Temple's bound as a function of the coupling for a hindered plane rotor

(a) A plane rotor has H = −d²/dθ² + V with V = gP and P = −cos θ + 4 cos 2θ, on 2π-periodic functions and in units of its rotational constant. E₀ is its lowest energy. Enclose E₀ by explicit functions of a small g ≥ 0.
(b) As in (a), with P = −cos θ + 2 cos 2θ.
(c) As in (a), with P = −cos θ + cos 2θ.

Bounds are rounded outwards (lower ones down, upper ones up). Percentage gaps come from the rounded numbers as printed.

(a) The ground state has no node, so work among states even in θ. Put c = cos θ ∈ [−1, 1].

At g = 0, φ = 1 has energy 0 and the next level is 1. As
  P + 33/8 = 8c² − c + 1/8 = 2(c − 1/4)² + 6c² ≥ 0
the next level stays at or above 1 − 33g/8. Averaging over the normalized measure, ⟨cⁿ⁺²⟩/⟨cⁿ⟩ = (n + 1)/(n + 2) and odd moments vanish, so ⟨c²⟩ = 1/2, ⟨c⁴⟩ = 3/8, ⟨c⁶⟩ = 5/16 and ⟨c⁸⟩ = 35/128. Then
  ⟨P⟩ = ⟨8c² − c − 4⟩ = 4 − 4 = 0
  ⟨P²⟩ = ⟨64c⁴ − 16c³ − 63c² + 8c + 16⟩ = 24 − 63/2 + 16 = 17/2
so for g < 8/33, Temple's inequality puts E₀ between η = 0 and η − (17/2)g²/(1 − 33g/8).

The state ψ = (1 + gh)φ with h = −2c² + c + 1 has ⟨h⟩ = 0 and cancels the first order, leaving (H − η)ψ = g²Rφ with R = Ph = −16c⁴ + 10c³ + 15c² − 5c − 4. Here
  ⟨h²⟩ = ⟨4c⁴ − 4c³ − 3c² + 2c + 1⟩ = 3/2 − 3/2 + 1 = 1
  ⟨R⟩ = ⟨−16c⁴ + 10c³ + 15c² − 5c − 4⟩ = −6 + 15/2 − 4 = −5/2
  ⟨hR⟩ = ⟨32c⁶ − 36c⁵ − 36c⁴ + 35c³ + 18c² − 9c − 4⟩ = 10 − 27/2 + 9 − 4 = 3/2
  ⟨R²⟩ = ⟨256c⁸ − 320c⁷ − 380c⁶ + 460c⁵ + 253c⁴ − 230c³ − 95c² + 40c + 16⟩ = 70 − 475/4 + 759/8 − 95/2 + 16 = 117/8
So the squared norm is N = 1 + g², and the form of H − η is q = 3g³/2 − 5g²/2. With Δ = 1 − 33g/8, Temple's inequality reads (Δq − g⁴⟨R²⟩)/(ΔN − q) ≤ E₀ − η ≤ q/N while ΔN > q, that is
  (−5g²/2 + 189g³/16 − 333g⁴/16)/(1 − 33g/8 + 7g²/2 − 45g³/8) ≤ E₀ − η ≤ (3g³/2 − 5g²/2)/(1 + g²)
Both sides start with the second-order term −5g²/2.

At three couplings, the last bounds on E₀ and their gap as a share of the second-order term are
g | lower | upper | numerical (uncertified) | size of that term | gap
1/42 | −0.0013993 | −0.0013961 | −0.0013974 | 0.00142 | 0.23%
1/17 | −0.008455 | −0.008316 | −0.008359 | 0.00865 | 1.6%
1/8 | −0.0400 | −0.0355 | −0.0364 | 0.0391 | 12%

(b) At g = 0, φ = 1 has energy 0 and the next level is 1. As
  P + 17/8 = 4c² − c + 1/8 = 2(c − 1/4)² + 2c² ≥ 0
the next level stays at or above 1 − 17g/8. Averaging over the normalized measure, ⟨cⁿ⁺²⟩/⟨cⁿ⟩ = (n + 1)/(n + 2) and odd moments vanish, so ⟨c²⟩ = 1/2, ⟨c⁴⟩ = 3/8, ⟨c⁶⟩ = 5/16 and ⟨c⁸⟩ = 35/128. Then
  ⟨P⟩ = ⟨4c² − c − 2⟩ = 2 − 2 = 0
  ⟨P²⟩ = ⟨16c⁴ − 8c³ − 15c² + 4c + 4⟩ = 6 − 15/2 + 4 = 5/2
so for g < 8/17, Temple's inequality puts E₀ between η = 0 and η − (5/2)g²/(1 − 17g/8).

The state ψ = (1 + gh)φ with h = −c² + c + 1/2 has ⟨h⟩ = 0 and cancels the first order, leaving (H − η)ψ = g²Rφ with R = Ph = −4c⁴ + 5c³ + 3c² − 5c/2 − 1. Here
  ⟨h²⟩ = ⟨c⁴ − 2c³ + c + 1/4⟩ = 3/8 + 1/4 = 5/8
  ⟨R⟩ = ⟨−4c⁴ + 5c³ + 3c² − 5c/2 − 1⟩ = −3/2 + 3/2 − 1 = −1
  ⟨hR⟩ = ⟨4c⁶ − 9c⁵ + 8c³ − 9c/4 − 1/2⟩ = 5/4 − 1/2 = 3/4
  ⟨R²⟩ = ⟨16c⁸ − 40c⁷ + c⁶ + 50c⁵ − 8c⁴ − 25c³ + c²/4 + 5c + 1⟩ = 35/8 + 5/16 − 3 + 1/8 + 1 = 45/16
So the squared norm is N = 1 + 5g²/8, and the form of H − η is q = 3g³/4 − g². With Δ = 1 − 17g/8, Temple's inequality reads (Δq − g⁴⟨R²⟩)/(ΔN − q) ≤ E₀ − η ≤ q/N while ΔN > q, that is
  (−g² + 23g³/8 − 141g⁴/32)/(1 − 17g/8 + 13g²/8 − 133g³/64) ≤ E₀ − η ≤ (3g³/4 − g²)/(1 + 5g²/8)
Both sides start with the second-order term −g².

At three couplings, the last bounds on E₀ and their gap as a share of the second-order term are
g | lower | upper | numerical (uncertified) | size of that term | gap
1/22 | −0.0020020 | −0.0019931 | −0.0019970 | 0.00207 | 0.43%
1/9 | −0.01162 | −0.01123 | −0.01137 | 0.0123 | 3.2%
1/4 | −0.0647 | −0.0488 | −0.0523 | 0.0625 | 25%

(c) At g = 0, φ = 1 has energy 0 and the next level is 1. As
  P + 9/8 = 2c² − c + 1/8 = 2(c − 1/4)² ≥ 0
the next level stays at or above 1 − 9g/8. Averaging over the normalized measure, ⟨cⁿ⁺²⟩/⟨cⁿ⟩ = (n + 1)/(n + 2) and odd moments vanish, so ⟨c²⟩ = 1/2, ⟨c⁴⟩ = 3/8, ⟨c⁶⟩ = 5/16 and ⟨c⁸⟩ = 35/128. Then
  ⟨P⟩ = ⟨2c² − c − 1⟩ = 1 − 1 = 0
  ⟨P²⟩ = ⟨4c⁴ − 4c³ − 3c² + 2c + 1⟩ = 3/2 − 3/2 + 1 = 1
so for g < 8/9, Temple's inequality puts E₀ between η = 0 and η − g²/(1 − 9g/8).

The state ψ = (1 + gh)φ with h = −c²/2 + c + 1/4 has ⟨h⟩ = 0 and cancels the first order, leaving (H − η)ψ = g²Rφ with R = Ph = −c⁴ + 5c³/2 − 5c/4 − 1/4. Here
  ⟨h²⟩ = ⟨c⁴/4 − c³ + 3c²/4 + c/2 + 1/16⟩ = 3/32 + 3/8 + 1/16 = 17/32
  ⟨R⟩ = ⟨−c⁴ + 5c³/2 − 5c/4 − 1/4⟩ = −3/8 − 1/4 = −5/8
  ⟨hR⟩ = ⟨c⁶/2 − 9c⁵/4 + 9c⁴/4 + 5c³/4 − 9c²/8 − 9c/16 − 1/16⟩ = 5/32 + 27/32 − 9/16 − 1/16 = 3/8
  ⟨R²⟩ = ⟨c⁸ − 5c⁷ + 25c⁶/4 + 5c⁵/2 − 23c⁴/4 − 5c³/4 + 25c²/16 + 5c/8 + 1/16⟩ = 35/128 + 125/64 − 69/32 + 25/32 + 1/16 = 117/128
So the squared norm is N = 1 + 17g²/32, and the form of H − η is q = 3g³/8 − 5g²/8. With Δ = 1 − 9g/8, Temple's inequality reads (Δq − g⁴⟨R²⟩)/(ΔN − q) ≤ E₀ − η ≤ q/N while ΔN > q, that is
  (−5g²/8 + 69g³/64 − 171g⁴/128)/(1 − 9g/8 + 37g²/32 − 249g³/256) ≤ E₀ − η ≤ (3g³/8 − 5g²/8)/(1 + 17g²/32)
Both sides start with the second-order term −5g²/8.

At three couplings, the last bounds on E₀ and their gap as a share of the second-order term are
g | lower | upper | numerical (uncertified) | size of that term | gap
1/12 | −0.0041379 | −0.0041081 | −0.0041209 | 0.00434 | 0.69%
1/5 | −0.02276 | −0.02154 | −0.02199 | 0.0250 | 4.9%
1/2 | −0.174 | −0.096 | −0.113 | 0.156 | 50%